The monomer–dimer gas on a three-dimensional net with coordination 3, 5 and 6

The infinite net has sites A, B and C in each cell (r₁,r₂,r₃). The bonds are A–B(1,0,0), A–C, A–C(0,0,−1), B–B(0,1,0), B–B(0,0,1), B–C, C–C(0,0,1) and their translates, where a bare letter means cell 0. Dimers cover bonds, no two sharing a site, with activity z = 2. Bound the pressure p = lim (ln Z)/N per site.

Bounds are rounded outwards (lower ones down, upper ones up). Gaps and percentages come from the printed numbers.

By Heilmann–Lieb the matching polynomial's roots are real, with squares x ≤ 4(6 − 1) = 20. So p is the mean of g(x) = ½ ln(1 + 2x), whose derivatives alternate in sign. By Godsil, ⟨xᵏ⟩ counts closed walks of length 2k on the tree of self-avoiding paths.

From A, the paths of 1, 2, … steps number 3, 13, 52, 202, 778, and the closed walks of 2, 4, … steps 3, 3² + 5 + 2×4 = 22, 3³ + 2×3×13 + 5² + 2×4² + 52 = 214, then 2398 and 29316.
From B, the paths of 1, 2, … steps number 6, 26, 104, 388, 1442, and the closed walks of 2, 4, … steps 6, 6² + 2 + 4×5 + 4 = 62, 6³ + 2×6×26 + 2² + 4×5² + 4² + 104 = 752, then 9848 and 134902.
From C, the paths of 1, 2, … steps number 5, 17, 62, 252, 998, and the closed walks of 2, 4, … steps 5, 5² + 2×2 + 5 + 2×4 = 42, 5³ + 2×5×17 + 2×2² + 5² + 2×4² + 62 = 422, then 4720 and 56926.
With one ring of 3 bonds per cell, the mean first departs from that on the tree of all non-reversing paths at k = 3: 1394/3 − 6×1/3 = 1388/3.

For k = 0, 1, …, the moments mₖ = ⟨xᵏ⟩ begin 1, 14/3, 42, 1388/3, 16966/3, 221144/3, 1003408, 14086142. The means of (20 − x)xᵏ begin 46/3, 154/3, 1132/3, 3598, 39392, 1412656/3.

A Gauss, Radau or Lobatto rule replaces the spectrum by a few weighted nodes with the same moments up to order K, fixing none, one or both ends of x's range as nodes. The others are the roots of a polynomial that is orthogonal under the weight which vanishes at those ends. The rule integrates a Hermite interpolant of g, whose remainder has one sign, so rules with a node at 0 give lower bounds and the others upper bounds.
K = 1: Lobatto gives (23/30) g(0) + (7/30) g(20), so p ≥ 0.433.
   Gauss gives g(14/3), so p ≤ 1.168.
K = 2: Radau gives (13/27) g(0) + (14/27) g(9), so p ≥ 0.763.
   Radau gives 0.9208 g(77/23) + (91/1149) g(20) ≈ 0.940 + 0.147, so p ≤ 1.087.
K = 3: Lobatto gives 0.4175 g(0) + 0.5521 g(566/77) + 0.03042 g(20) ≈ 0 + 0.760 + 0.056, so p ≥ 0.816.
   Gauss, from the roots of 91x² − 1200x + 1778, gives 0.69692 g(1.7011) + 0.30308 g(11.486) ≈ 0.5165 + 0.4814, so p ≤ 0.998.
K = 4: Radau, from the roots of 889x² − 15659x + 52793, gives 0.3231 g(0) + 0.4903 g(4.543) + 0.1866 g(13.07) ≈ 0 + 0.5666 + 0.3080, so p ≥ 0.874.
   Radau, from the roots of 7089x² − 80549x + 95213, gives 0.6317 g(1.340) + 0.3554 g(10.02) + 0.01292 g(20) ≈ 0.412 + 0.541 + 0.024, so p ≤ 0.977.
K = 5: Lobatto, from the roots of 95213x² − 1495074x + 4316199, gives 0.2938 g(0) + 0.4674 g(3.813) + 0.2332 g(11.89) + 0.005604 g(20) ≈ 0 + 0.504 + 0.374 + 0.010, so p ≥ 0.888.
   Gauss, from the roots of 51167x³ − 1116384x² + 5875279x − 4203106, gives 0.5148 g(0.8462) + 0.3620 g(6.897) + 0.1232 g(14.07) ≈ 0.255 + 0.488 + 0.208, so p ≤ 0.951.

Gaps are relative to the last row's midpoint, p ≈ 0.924, and some odd K are skipped.
K | p ≥ | p ≤ | gap/p
6 | 0.906 | 0.944 | 4.1%
7 | 0.910 | 0.935 | 2.7%
8 | 0.917 | 0.932 | 1.6%
10 | 0.9210 | 0.9272 | 0.67%
12 | 0.9226 | 0.9253 | 0.29%
These rules and 12 exact moments took 2 s. The Mayer series begins 14/3 − 42 + 5552/9 − 33932/3 ≈ −10731, with growing terms. Over a range of z, K = 8 gives:
z | p ≥ | p ≤
1/2 | 0.48603 | 0.48668
1 | 0.6864 | 0.6905
2 | 0.917 | 0.932
4 | 1.168 | 1.207
8 | 1.432 | 1.509
20 | 1.793 | 1.936

The covered share of the sites is ρ = ⟨zx/(1 + zx)⟩. Its derivatives in x alternate too, and the rules without the top node are Padé approximants. These are the first few.
ρ ≤ 14z/(3 + 14z) ≤ 0.9033
ρ ≥ 14z/(3 + 27z) ≥ 0.4912
ρ ≤ (1274z + 5334z²)/(273 + 3600z + 5334z²) ≤ 0.8291
ρ ≥ (12446z + 107212z²)/(2667 + 46977z + 158379z²) ≥ 0.6214
ρ ≤ (716338z + 9182334z² + 12609318z³)/(153501 + 3349152z + 17625837z² + 12609318z³) ≤ 0.7801
K = 12 gives 0.717 ≤ ρ ≤ 0.730. The Bethe approximation, which ignores rings, gives p ≈ 0.9272, and that lies 0.21% of p above the upper bound.